Spin conditions in density-matrix bounds: BH⁻, (5e, 5o)

The bond length is set to 1.22 Å. H is the Coulomb Hamiltonian of 5 electrons in the 5 natural orbitals of a CASSCF/cc-pVDZ solution, averaged equally over ⁴A₂ and ²B₁, with 1 inner orbital (1 a₁) kept full. This finite model is defined by its integrals in double precision, and its lower bounds say nothing about the continuum.

Orbitals (C2v labels; main atomic weights):
1 (a₁): σ; H 1s 51%, B 2s 32%
2 (a₁): σ on B; B 2s 52%, B 2p 42%
3 (b₁), 4 (b₂): B 2pπ
5 (a₁): σ*; H 1s 44%, B 2p 39%

The determinant Φ with occupations |21110⟩ and unpaired spins up lies at −25.0936 hartree. E is H's lowest quartet eigenvalue, in millihartree (mEh) from there, and −E will be called the correlation energy. How much does each way of imposing the spin tighten the lower bound, and can the bounds order the quartet and the doublet of this H?

Energy bounds are rounded outwards (lower ones down, upper ones up). The gaps and percentages that follow come from the printed numbers, and are rounded up where marked ≤.

⟨H⟩ is linear in the one- and two-electron density matrices (the moments), so its minimum under conditions that every state obeys is a lower bound, here certified in interval arithmetic. The minimizing moments are called the optimum. With annihilators a, occupations n = a†a and their total N, ⟨B†B⟩ ≥ 0 for any linear combination B of monomials aa (D), a†a† (Q) or a†a (G). For aaa (T1) or a†aa (T2), the three-electron terms cancel in ⟨B†B + BB†⟩ ≥ 0. T2′ is ⟨B†B + CC†⟩ ≥ 0, where C is of type a†aa and B adds single annihilators to it.

Full CI (10 ⁴A₂ functions) gives a state Ψ with the leading weights |21110⟩ 0.9867, |01112⟩ 0.0059, |11111⟩ 0.0039, |02111⟩ 0.0019, |10112⟩ 0.0008, |20111⟩ 0.0006 and occupations 1.979, 1.001, 1.000, 1.000, 0.020. Ψ proves E ≤ −15.250 and is numerically exact, so a lower bound's gap to that is its own slack. The lowest doublet (²B₁, led by |22100⟩ 0.950, |20120⟩ 0.035) is at most −20.060 and the lowest sextet (⁶A₂, led by |11111⟩ 1.00) is at most 561.6.

With only ⟨X(N − 5)⟩ = 0, for X = 1 or a†a, every spin is admitted, so the doublet caps the bound at −20.060. ⟨X(S_z − 3/2)⟩ = 0 admits every S ≥ 3/2. ⟨S²⟩ = 15/4 on spin-averaged moments admits mixtures, such as 5/8 doublet and 3/8 sextet (5/8×3/4 + 3/8×35/4 = 15/4). Those trial states give 5/8×(−20.060) + 3/8×561.6 ≈ 198.1, which is above E, so this mixture does no harm. One can also fix ⟨S²⟩ together with any S_z of the quartet. In the top component, S_z = 3/2, which is Ψ's and has 4 ↑ and 1 ↓ electrons, ⟨S₋S₊⟩ = 15/4 − 3/2×5/2 = 0, so ⟨XS₊⟩ = 0 as well.

Lower bounds on E, with gaps over the correlation energy:
imposed | moments | DQG | DQG+T1 | DQG+T1+T2′ | seconds | ⟨S²⟩ at DQG
no spin | 76 | −32.85 (115%) | −24.41 (60%) | −20.44 (34%) | 0.05/0.05/0.1 | 1.53
S², averaged | 76 | −18.56 (22%) | −15.510 (1.7%) | −15.270 (0.13%) | 0.04/0.06/0.2 | 3.75
S_z = 3/2 alone | 165 | −15.251 (≤ 0.0066%) | −15.251 (≤ 0.0066%) | −15.251 (≤ 0.0066%) | 0.07/0.1/0.3 | 3.75
S², S_z = 1/2 | 165 | −17.82 (17%) | −15.385 (0.89%) | −15.252 (≤ 0.014%) | 0.08/0.1/0.4 | 3.75
S², S_z = 3/2, S₊ | 165 | −15.251 (≤ 0.0066%) | −15.251 (≤ 0.0066%) | −15.251 (≤ 0.0066%) | 0.06/0.1/0.3 | 3.75

The top component closes 99.97% of the averaged DQG gap. In a true quartet, the projection theorem gives that component's n↑, n↓ = n/2 ± 2/5 ⟨s·S⟩ for an orbital with occupation n and spin s. At the DQG optima (uncertified):
orbital | n↑, n↓ in Ψ | top component | averaged n | averaged ⟨s·S⟩ | implied n↑, n↓
1 | 0.992, 0.988 | 0.992, 0.988 | 1.973 | 0.010 | 0.991, 0.983
2 | 0.998, 0.003 | 0.998, 0.003 | 1.010 | 1.235 | 0.999, 0.011
3 | 0.999, 0.001 | 0.999, 0.001 | 0.999 | 1.251 | 1.000, −0.001
4 | 0.999, 0.001 | 0.999, 0.001 | 0.992 | 1.247 | 0.995, −0.003
5 | 0.013, 0.007 | 0.013, 0.007 | 0.026 | 0.007 | 0.016, 0.010
No quartet has n₄↓ = −0.003.

With averaged moments, the DQG optimum violates T1, for example on orbitals 1 [σ], 4 [B 2pπ] and 5 [σ*]. For B = a₅↑a₄↓a₁↑ (braces are anticommutators), {B†, B} = n₁↑n₄↓n₅↑ + (1−n₁↑)(1−n₄↓)(1−n₅↑) = 1 − n₁↑ − n₄↓ − n₅↑ + n₁↑n₄↓ + n₁↑n₅↑ + n₄↓n₅↑ has the mean 0.002 in the averaged Ψ, but −0.002 in that optimum.

With averaged moments, the DQG optimum violates T2, for example on orbitals 1 [σ] and 4 [B 2pπ]. For B = a†₁↓a₄↓a₁↑, {B†, B} = n₁↑(1−n₁↓)n₄↓ + (1−n₁↑)n₁↓(1−n₄↓) = n₁↓ − n₁↑n₁↓ + n₁↑n₄↓ − n₁↓n₄↓ has the mean 0.002 in the averaged Ψ, but −0.002 in that optimum.

The doublet is bounded with averaged moments and ⟨S²⟩ = 3/4. With the top component's bounds and the two trial energies, that encloses its height above the quartet.
conditions | doublet ≥ | at least | at most
DQG | −29.22 | −29.22 − (−15.250) = −13.970 | −20.060 − (−15.251) = −4.809
DQG+T1 | −23.26 | −23.26 − (−15.250) = −8.010 | −20.060 − (−15.251) = −4.809
DQG+T1+T2′ | −20.164 | −20.164 − (−15.250) = −4.914 | −20.060 − (−15.251) = −4.809
DQG proves that the doublet is the lower of the two in these orbitals, and the last rung pins the splitting to a width of 0.105, or 2.2% of the trial energies' difference.